Building a superpotential for a Cornell potential with a Gaussian contact term for charmonium, one function at a time

In the continuum in three dimensions, H = −0.625∇² + V(r), in GeV and GeV⁻¹, for two quarks of mass 1.6, with V(r) = −0.5/r + 0.18r + 0.2e^(−r²). Bound the lowest level E with ℓ = 0 and with ℓ = 1 by factorizing H. Errors are relative to the kinetic energy.

Bounds are rounded outwards (lower ones down, upper ones up). Errors come from the printed numbers, unless stated otherwise.

For ℓ = 0 and any φ(r), let A = d/dr − 1/r + φ. On reduced radial functions H = 0.625A†A + L, where L = V + 0.625(φ′ + 2φ/r − φ²), so E ≥ inf L (Barta), as A†A ≥ 0. If the solution of Au = 0 has a finite norm and energy, it gives the upper bound ⟨L⟩. Maximizing inf L is a convex problem. Of 32 candidate terms, each step adds the one that does best and can be rounded and proved in interval arithmetic, with near ties going to the shorter formula. A few of the others, picked by rank, are compared with it, using unrounded and uncertified optima. The tables give each step's bounds, L at a few radii, and the time to round and prove the lower bound. Errors are measured from the middle of the node count's interval.

1. Alone, √(1 + r) leaves an error of 12%. Using a constant instead would make it 3.1 times as large, and using 1/(5 + r) instead would make it 4.7 times as large. With φ = 0.4√(1 + r), L = −0.5/r − 0.1 + 0.08r + 0.5√(1 + r)/r + 0.125/√(1 + r) + 0.2e^(−r²) ≥ 0.312, tightest at r ≈ 1.7. Here u = r exp(−4(1 + r)^(3/2)/15).
2. Adding r e^(−r) removes 93% of the error. That gain would be 92% as large with r/(1 + r²), 13% with 1/(5 + r) and under 1% with 1/r. With φ = 0.4617√(1 + r) − 0.305r e^(−r), L = −0.5/r − 0.13322930625 + 0.04677069375r + 0.577125√(1 + r)/r + 0.14428125/√(1 + r) + 0.176023125r√(1 + r)e^(−r) − 0.571875e^(−r) + 0.190625r e^(−r) − 0.058140625r²e^(−2r) + 0.2e^(−r²) ≥ 0.347, tightest at r ≈ 1.4 and 3.6. Here u = r exp(−0.3078(1 + r)^(3/2) − 0.305e^(−r) − 0.305r e^(−r)).
3. Adding r/√(0.25 + r²) removes 18% of the error. That gain would be 92% as large with r e^(−0.25r²), 82% with r/(25 + r²) and under 1% with 1/r. With φ = 0.41√(1 + r) − 0.4r e^(−r) + 0.117r/√(0.25 + r²), φ′ = 0.205/√(1 + r) + 0.4(r − 1)e^(−r) + 0.234/(1 + 4r²)^(3/2) and L ≥ 0.3475, tightest at r ≈ 1.3 and 3.4.
4. Adding r e^(−r²) removes 40% of the error. That gain would be 94% as large with r/(1 + r²). With φ = 0.41√(1 + r) − 0.375r e^(−r) + 0.1108r/√(0.25 + r²) − 0.0106r e^(−r²), φ′ = 0.205/√(1 + r) + 0.375(r − 1)e^(−r) + 0.2216/(1 + 4r²)^(3/2) + 0.0106(2r² − 1)e^(−r²) and L ≥ 0.3484, tightest at r ≈ 0.48, 1.6 and 3.1.

A validated node count gives 0.3497449 < E < 0.3497450, with a kinetic energy near 0.320.
step | lower | error | upper | error | L(0.3) | L(0.99) | L(1.8) | L(2.9) | L(5) | time
1 | 0.312 | 12% | 0.3517 | 0.61% | 0.450 | 0.350 | 0.314 | 0.363 | 0.496 | 9 ms
2 | 0.347 | 0.86% | 0.349758 | 0.0041% | 0.3773 | 0.3488 | 0.3484 | 0.3490 | 0.3593 | 40 ms
3 | 0.3475 | 0.70% | 0.349758 | 0.0041% | 0.3529 | 0.3485 | 0.3497 | 0.3491 | 0.3698 | 50 ms
4 | 0.3484 | 0.42% | 0.349765 | 0.0063% | 0.3492 | 0.3501 | 0.3488 | 0.3488 | 0.3754 | 80 ms

Refitting without one term multiplies the final unrounded error by ∞ (√(1 + r)), 9.9 (r e^(−r)), 1.8 (r/√(0.25 + r²)) and 1.8 (r e^(−r²)). At step 3 the dual optimum (uncertified), the lowest-energy distribution that these terms can't rule out, puts probabilities 0.0013, 0.7049 and 0.2938 at r ≈ 0.1702, 1.247 and 3.421. Its ⟨r⟩ ≈ 1.88 and ⟨V⟩ ≈ 0.0398 compare with the true 1.94 and 0.0296.

For ℓ = 1, L = V + 0.625(φ′ + 4φ/r − φ²).

1. Alone, √(1 + r) leaves an error of 10%. Using a constant instead would make it 2.6 times as large, and using 1/(10 + r) instead would make it 3.6 times as large. With φ = 0.38√(1 + r), L = −0.5/r − 0.09025 + 0.08975r + 0.95√(1 + r)/r + 0.11875/√(1 + r) + 0.2e^(−r²) ≥ 0.704, tightest at r ≈ 2.9. Here u = r² exp(−19(1 + r)^(3/2)/75).
2. Adding r/(1 + r²) removes 90% of the error. That gain would be 96% as large with r e^(−0.01r²). With φ = 0.44√(1 + r) − 0.456r/(1 + r²), L = −0.5/r − 0.121 + 0.059r + 1.1√(1 + r)/r + 0.1375/√(1 + r) + 0.2508r√(1 + r)/(1 + r²) − 1.425/(1 + r²) + 0.44004r²/(1 + r²)² + 0.2e^(−r²) ≥ 0.7378, tightest at r ≈ 1.1 and 3.5. Here u = r² (1 + r²)^(0.228) exp(−22(1 + r)^(3/2)/75).
3. Adding r e^(−0.04r²) removes 75% of the error. That gain would be 98% as large with √(10 + r). With φ = 0.4674√(1 + r) − 0.47r/(1 + r²) − 0.023r e^(−0.04r²), φ′ = 0.2337/√(1 + r) + 0.47(1 + r)(r − 1)/(1 + r²)² + 0.00092(2r² − 25)e^(−0.04r²) and L ≥ 0.74071, tightest at r ≈ 1.8, 3.6 and 6.3.

A validated node count gives 0.7417021 < E < 0.7417022, with a kinetic energy near 0.365.
step | lower | error | upper | error | L(0.9) | L(2) | L(3) | L(4.3) | L(6) | time
1 | 0.704 | 10% | 0.7446 | 0.79% | 1.065 | 0.734 | 0.705 | 0.740 | 0.829 | 10 ms
2 | 0.7378 | 1.1% | 0.741773 | 0.019% | 0.7434 | 0.7418 | 0.7390 | 0.7408 | 0.7674 | 40 ms
3 | 0.74071 | 0.27% | 0.741723 | 0.0057% | 0.7608 | 0.74090 | 0.74096 | 0.74093 | 0.74083 | 80 ms

At step 3 the dual optimum (uncertified), the lowest-energy distribution that these terms can't rule out, puts probabilities 0.351, 0.606 and 0.043 at r ≈ 1.75, 3.65 and 6.31. Its ⟨r⟩ ≈ 3.10 and ⟨V⟩ ≈ 0.374 compare with the true 3.11 and 0.376.

These factorizations alone put the excitation energy between 0.3909 and 0.3934.